Stark shift of 3-hydroxyisoxazole at 15 kV/cm

Treat 3-hydroxyisoxazole (SMILES Oc1ccon1), with the dihedral N–C–O–H near 0°, as a rigid rotor with principal axes a, b and c, ignoring nuclear spin and any torsion or inversion (whose tunnelling can average away a component of a real dipole). Its calculated dipole (B3LYP/def2-SVPD) is 1.78 D along the b axis. With no angular momentum about the field, a state is a function of the field's direction n = (x, y, z) in the frame (a, b, c). In GHz, with its rounded rotational constants, a coupling of 0.5034 per D·kV/cm and L = −i n×∇ on the unit sphere,

H = 9.51 L_x² + 3.75 L_y² + 2.69 L_z² − 13.4y.

Bound its lowest eigenvalue E, and how well 15 kV/cm orients the dipole. All claims are about this model, not about experiment.

Bounds, including derived ones and any figure marked "at least", are rounded outwards (lower ones down, upper ones up). Gaps and percentages come from the printed bounds.

The field term alone gives E ≥ −13.4. To use the kinetic energy, take Barta's bound E ≥ min Hψ/ψ with ψ = exp(k·n). The linear part of this local energy is (12.2k_y − 13.4)y, when k_x = k_z = 0, and the rest is −9.51(n×k)_x² − 3.75(n×k)_y² − 2.69(n×k)_z². Cancelling the linear part, with k ≈ (0, 1.1, 0), proves E ≥ −11.48. The better choice k = (0, 0.67, 0) has

Hψ/ψ ≈ −5.226y − 1.208x² − 4.269z².

Add 4.27(x² + y² + z² − 1), which is zero, and complete the squares:

3.062x² + 4.27(y − 0.6119)² + 0.000961z² − 5.869.

Done in exact fractions, this gives E ≥ −5.87.

From above, k = (0, 0.9, 0) has |⟨n⟩| = coth 2|k| − 1/(2|k|) = 0.500627, with |k| = 0.900000, and energy (0.500627/0.900000)(6.1·0.9² − 13.4·0.9). Hence E ≤ −3.959.

For a convergent ladder, keep the spherical harmonics up to J, and within the rest replace the field term by its minimum, −13.4. That lowers H and leaves only shell J + 1 coupled; higher shells lie above 2.69(J + 2)(J + 3) − 13.4. At J = 0 the coupled levels solve E = −13.4²/[3(−1.20 − E)], the rest of shell 1 lies at −6.96 and −0.14, and the bound is the least of all these.

J | lower | Ritz (upper) | gap/|E| | time
0 | −8.4 | 0 | 209% | 7 ms
1 | −4.27 | −3.75 | 13% | 6 ms
2 | −4.0286 | −4.0186 | 0.25% | 5 ms
3 | −4.025909 | −4.025809 | 0.0025% | 9 ms
4 | −4.0258906 | −4.0258900 | 1.5×10⁻⁵% | 10 ms
5 | −4.0258906 | −4.0258905 | 2.5×10⁻⁶% | 10 ms

So the exponentials miss E by 46% from below and 1.7% from above, and the ladder passes them at J = 1 and J = 2. Second-order perturbation theory, −(13.4²/12.2)/3 = −4.906, is too low by at least 0.88. Harmonic libration about the field, with quanta 8.491 and 15.96, gives half their sum less 13.4, or −1.175, too high by at least 2.8.

E is concave in the field, and its slope against the relative field is −13.4⟨cos⟩, for the angle between dipole and field. At 14.85 and 15.15 kV/cm it is at least −3.95743 and −4.09471, against at most −4.02589 midway. So (−3.95743 + 4.02589)/0.01 ≤ 13.4⟨cos⟩ ≤ (−4.02589 + 4.09471)/0.01, and for 3-hydroxyisoxazole ⟨cos⟩ lies in [0.5108, 0.5136]. The next eigenvalue of this H, 6.44 above E without a field, lies in [4.501985, 4.501986] by the last row's matrices, which is 8.52787 to 8.52788 above it.

Gaps and ratios use the printed bounds unless stated. Intermediate decimals and uncertified values are each rounded from full precision, but the libration estimate uses the printed ones. The comparisons with E use the table's best bounds, which are tighter than the worked exponentials'.